Ground-state bootstrap of a double well coupled to a harmonic mode

On the whole of ℝ², with ħ = 1, H = ½(p_x² + p_y²) + V and
  V = 0.25(x² − 1)² − 0.5x + 0.25(y − x²)².
Bound the ground energy E₀ on both sides.

Bounds, including derived ones, are rounded outwards (lower ones down, upper ones up). Widths, growth factors and percentages come from the printed numbers, and keep two significant digits.

Expanded, V = 0.5x⁴ − 0.5x²y − 0.5x² + 0.25y² − 0.5x + 0.25. The partial derivatives of V are
  V_x = 2x³ − xy − x − 0.5
  V_y = −0.5x² + 0.5y
Stationarity, ⟨[H, O]⟩ = 0, gives
  O = xp_x: ⟨p_x²⟩ = 2⟨x⁴⟩ − ⟨x²y⟩ − ⟨x²⟩ − 0.5⟨x⟩
  O = yp_y: ⟨p_y²⟩ = −0.5⟨x²y⟩ + 0.5⟨y²⟩
  O = p_x: 2⟨x³⟩ − ⟨xy⟩ − ⟨x⟩ − 0.5 = 0
  O = p_y: −0.5⟨x²⟩ + 0.5⟨y⟩ = 0
So E₀ = ⟨ε⟩, with ε = 1.5x⁴ − 1.25x²y − x² + 0.5y² − 0.75x + 0.25.

Every state has ⟨O†O⟩ ≥ 0, and the ground state also has ⟨O†[H, O]⟩ ≥ 0, as O cannot lower its energy. For O = ∂_x + W, with a polynomial W, these are ⟨P⟩ ≥ 0 and ⟨N⟩ ≥ 0, where
  P = xV_x + W² − W_x, N = ½V_xx − 2WV_x + 0.5|∇W|², and likewise in the other variables.

From below:
  O = ∂_x − 0.45 + 0.32x − 0.13y + 0.48x²: P₁ = 2.2304x⁴ + 0.3072x³ − 1.1248x²y − 1.3296x² − 0.0832xy + 0.0169y² − 1.748x + 0.117y − 0.1175
  O = ∂_y − 0.08 + 0.06x + 0.69y − 0.63x²: P₂ = 0.3969x⁴ − 0.0756x³ − 1.3694x²y + 0.1044x² + 0.0828xy + 0.9761y² − 0.0096x − 0.1104y − 0.6836
  ε − 0.5P₁ − 0.5P₂ = 0.18635x⁴ − 0.1158x³ − 0.0029x²y − 0.3874x² + 0.0002xy + 0.0035y² + 0.1288x − 0.0033y + 0.65055
This equals 0.41 + vᵀGv, where the positive pivots of G's Gaussian elimination show that it is a sum of squares:
  v = (y, x², x, 1), G = [0.0035, −0.00145, 0.0001, −0.00165; −0.00145, 0.18635, −0.0579, −0.204; 0.0001, −0.0579, 0.0206, 0.0644; −0.00165, −0.204, 0.0644, 0.24055], pivots ≈ 0.0035, 0.19, 0.0026, 0.014
Hence E₀ ≥ 0.41.

Give weight 1 to x and weight 2 to y and each momentum. Both conditions, for all O up to a total weight, and stationarity, for products of two such O, form a semidefinite program in the moments. Its least and greatest ⟨H⟩ bound E₀, and its duals are checked exactly. The width between the bounds is relative to the zero-point energy, E₀ − min V ≈ 1.25.

constraints | free moments | lower | upper | width | seconds
⟨V⟩ with position moments only | 8 | −0.5518 | none | — | 0.008
weight 2, without ⟨O†[H, O]⟩ ≥ 0 | 6 | 0.43 | none | — | 0.01
weight 2 (6 operators) | 7 | 0.43 | 1.26 | 0.66 | 0.02
weight 3 (10 operators) | 15 | 0.684 | 0.761 | 0.062 | 0.04
weight 4 (20 operators) | 24 | 0.697315 | 0.69777 | 3.6×10⁻⁴ | 0.1
weight 5 (30 operators) | 42 | 0.6973718 | 0.6973775 | 4.6×10⁻⁶ | 0.3
weight 6 (50 operators) | 55 | 0.69737396 | 0.69737398 | 1.6×10⁻⁸ | 1

Trial states give E₀ ≤ 0.740 (Hartree product) and E₀ ≤ 0.69737397 (44 oscillator states a variable). The bootstrap's upper bound passes the first at weight 4.

With constraints left out at weight 4, each bound's distance from the opposite end of the best interval, [0.69737396, 0.69737397], grows by the factor in brackets:

restriction | lower | upper
no product of two momenta | 0.69669 (×12) | 0.6990 (×4.1)
no O above weight 2 mixes variables | 0.6886 (×150) | 0.724 (×67)
⟨O†[H, O]⟩ ≥ 0 only to weight 3, stationarity kept | 0.6927 (×79) | 0.757 (×150)
⟨O†O⟩ only to weight 3 | 0.6949 (×42) | 0.7029 (×14)
no O of weight 4 acts on y | 0.69689 (×8.2) | 0.711 (×34)

The same constraints bound other means. The further columns are uncertified.

mean of | certified at weight 4 | a loose optimum at weight 2, without ⟨O†[H, O]⟩ ≥ 0 | Hartree product state
x | [0.5791, 0.5806] | 0.15 | 0.53
y | [0.7785, 0.7799] | 1.14 | 0.71
x² | [0.7785, 0.7799] | 1.14 | 0.71
y² | [1.4484, 1.4502] | 2.07 | 1.21
xy | [0.5980, 0.5994] | 0.39 | 0.37
x⁴ | [1.2953, 1.2979] | 1.42 | 1.08
p_x² | [0.7169, 0.7184] | 0.24 | 0.68

The variance of y is at least 0.84, so the dipole sum rule makes its polarizability at least 4 × 0.84² ≥ 2.822. A Gaussian with variances 0.35 and 0.71, centred at (0.49, 0.6), gives E₀ ≤ 0.799, above the best upper bound by 8.1% of the zero-point energy. The harmonic approximation min V + ½Σω, with min V ≈ −0.552 and ω ≈ 0.51, 2.52, gives 0.963, which is provably too high.